Confining the equilibrium size of ³Πu in two electrons on four charges 2/3 (line)

Two electrons move in the continuum around fixed point charges: X(1), X(2), X(3) and X(4) lie on a line in that order, with spacing R. In atomic units Ĥ = h₁ + h₂ + 1/r₁₂ + C/R, with h = −∇²/2 − (2/3)/r_X(1) − (2/3)/r_X(2) − (2/3)/r_X(3) − (2/3)/r_X(4). Here C/R is the centres' exact repulsion, so C is 3·(4/9)/1 + 2·(4/9)/2 + (4/9)/3 ≈ 1.926. The point group is D∞h, of whose rotations about the z axis only multiples of 45° are used to sort the states. E(R) is the lowest level in ³Πu (transforming like x) or ³Φu. Where is its minimum, with the shape held fixed?

Bounds are rounded outwards (lower ones down, upper ones up), C is rounded down in the bound for small R, and each chord's constant term comes from its rounded slope. Gaps and the percentage come from the printed numbers, and the gaps are rounded up.

At each size, h is replaced by certified lower bounds on its levels, and 1/r₁₂ by the smaller (Q r₁₂ Q)⁻¹ on a set Q of orbital pairs. That is Bazley's lower bound on E, and it also gives a ρ below the next level. A normalized ψ of K correlated Gaussians gives the upper bound λ, with residual r = (Ĥ − λ)ψ. For a shift c that makes Ĥ + c positive, (Ĥ − E)(Ĥ − ρ)/(Ĥ + c) ≥ 0. This weighted form of Temple's inequality puts E within the gap μ(ρ + c)/(ρ − λ) of λ, for a certified μ ≥ ⟨r|(Ĥ + c)⁻¹|r⟩, rounded up far enough to cover the rounding of λ. An uncertified scan with a small basis locates the well and guides the choice of sizes. At R = 2.99, where ρ = −0.353 and c = 1.826:

K | λ | weighted gap
8 | −0.3951 | 0.00573·1.473/0.0421 ≤ 0.2005
16 | −0.3978 | 0.00174·1.473/0.0448 ≤ 0.0573
32 | −0.3985 | 0.000318·1.473/0.0455 ≤ 0.0103
64 | −0.39865 | 5.71×10⁻⁵·1.473/0.04565 ≤ 0.00185
128 | −0.398672 | 1.15×10⁻⁵·1.473/0.045672 ≤ 0.000371
256 | −0.3986753 | 2.57×10⁻⁶·1.473/0.0456753 ≤ 0.0000829

The well's lowest upper bound is U = −0.3986753, at R = 2.99. Other sizes, each with its own c, can do with fewer Gaussians where they lie well above that:

R | Bazley | ρ | K | λ | weighted gap | best lower bound L | seconds
1.2 | −0.1611 | −0.011 | 8 | −0.1541 | 0.00559·2.705/0.1431 ≤ 0.1057 | −0.1611 | 19
2.2 | −0.3850 | −0.283 | 64 | −0.380953 | 4.86×10⁻⁵·1.692/0.097953 ≤ 0.000840 | −0.381793 | 30
2.75 | −0.3997 | −0.335 | 256 | −0.3975829 | 2.23×10⁻⁶·1.535/0.0625829 ≤ 0.0000547 | −0.3976376 | 150
2.9 | −0.4004 | −0.352 | 256 | −0.3985420 | 2.17×10⁻⁶·1.494/0.0465420 ≤ 0.0000697 | −0.3986117 | 150
2.99 | −0.4005 | −0.353 | 256 | −0.3986753 | 2.57×10⁻⁶·1.473/0.0456753 ≤ 0.0000829 | −0.3987582 | 130
3.08 | −0.4006 | −0.356 | 256 | −0.3985371 | 2.28×10⁻⁶·1.469/0.0425371 ≤ 0.0000788 | −0.3986159 | 140
3.25 | −0.4001 | −0.372 | 256 | −0.397673 | 2.36×10⁻⁶·1.446/0.025673 ≤ 0.000133 | −0.397806 | 150
3.9 | −0.3917 | −0.360 | 128 | −0.390055 | 1.37×10⁻⁵·1.417/0.030055 ≤ 0.000646 | −0.390701 | 52
6 | −0.3654 | −0.367 | 32 | −0.3586 | no bound | −0.3654 | 30
9 | −0.3410 | −0.342 | 32 | −0.3329 | no bound | −0.3410 | 19
12 | −0.3737 | −0.375 | 32 | −0.320 | no bound | −0.3737 | 28

Scaling lengths by R turns R²Ĥ into a kinetic energy plus R times a fixed potential, so R²E is concave and lies above its chords. Between sizes a and b, R²(E − U) is therefore at least its own chord less |U|(R − a)(b − R). Give each size with L > U the reach w = R√((L − U)/|U|), rounded down. By Cauchy–Schwarz, E stays above U between two sizes whose reaches add up to more than the step between them:

R | L − U | w | w + next w, against the step
1.2 | 0.2375753 | 0.926 | 1.378 > 1
2.2 | 0.0168823 | 0.452 | 0.592 > 0.55
2.75 | 0.0010377 | 0.14 | 0.1766 > 0.15
2.9 | 0.0000636 | 0.0366 | —
2.99 | −0.0000829 | no reach | —
3.08 | 0.0000594 | 0.0375 | 0.1885 > 0.17
3.25 | 0.0008693 | 0.151 | 0.702 > 0.65
3.9 | 0.0079743 | 0.551 | 2.281 > 2.1
6 | 0.0332753 | 1.73 | 5.15 > 3
9 | 0.0576753 | 3.42 | 6.42 > 3
12 | 0.0249753 | 3 | —

For small R, uniting the centres and dropping the electrons' repulsion (1s 2s, charge 8/3) gives E ≥ −40/9 + 1.9259/R, which is at least 0.37 up to R = 0.4. Its reach there is 0.555, and 1.481 > 0.8 joins it to R = 1.2. Over R ≤ 12, then, E is lowest between R = 2.9 and 3.08 (±3.0%), which proves a local minimum. The chords there, rounded down to R²E ≥ 3.4985645 − 2.3623755R and 3.6273970 − 2.4054633R, keep E above −0.398794 and −0.398789, so that minimum is in [−0.398794, −0.3986753]. Reaching R = 9 from there costs at least 0.0576753. The minimum is at least 0.045650 above separated centres with one 1s electron on a charge 2/3 and one 1s electron on another charge 2/3 (−2/9 − 2/9 = −4/9). Bazley's bounds alone first exceed U at R = 2.2 and 3.9, going outwards.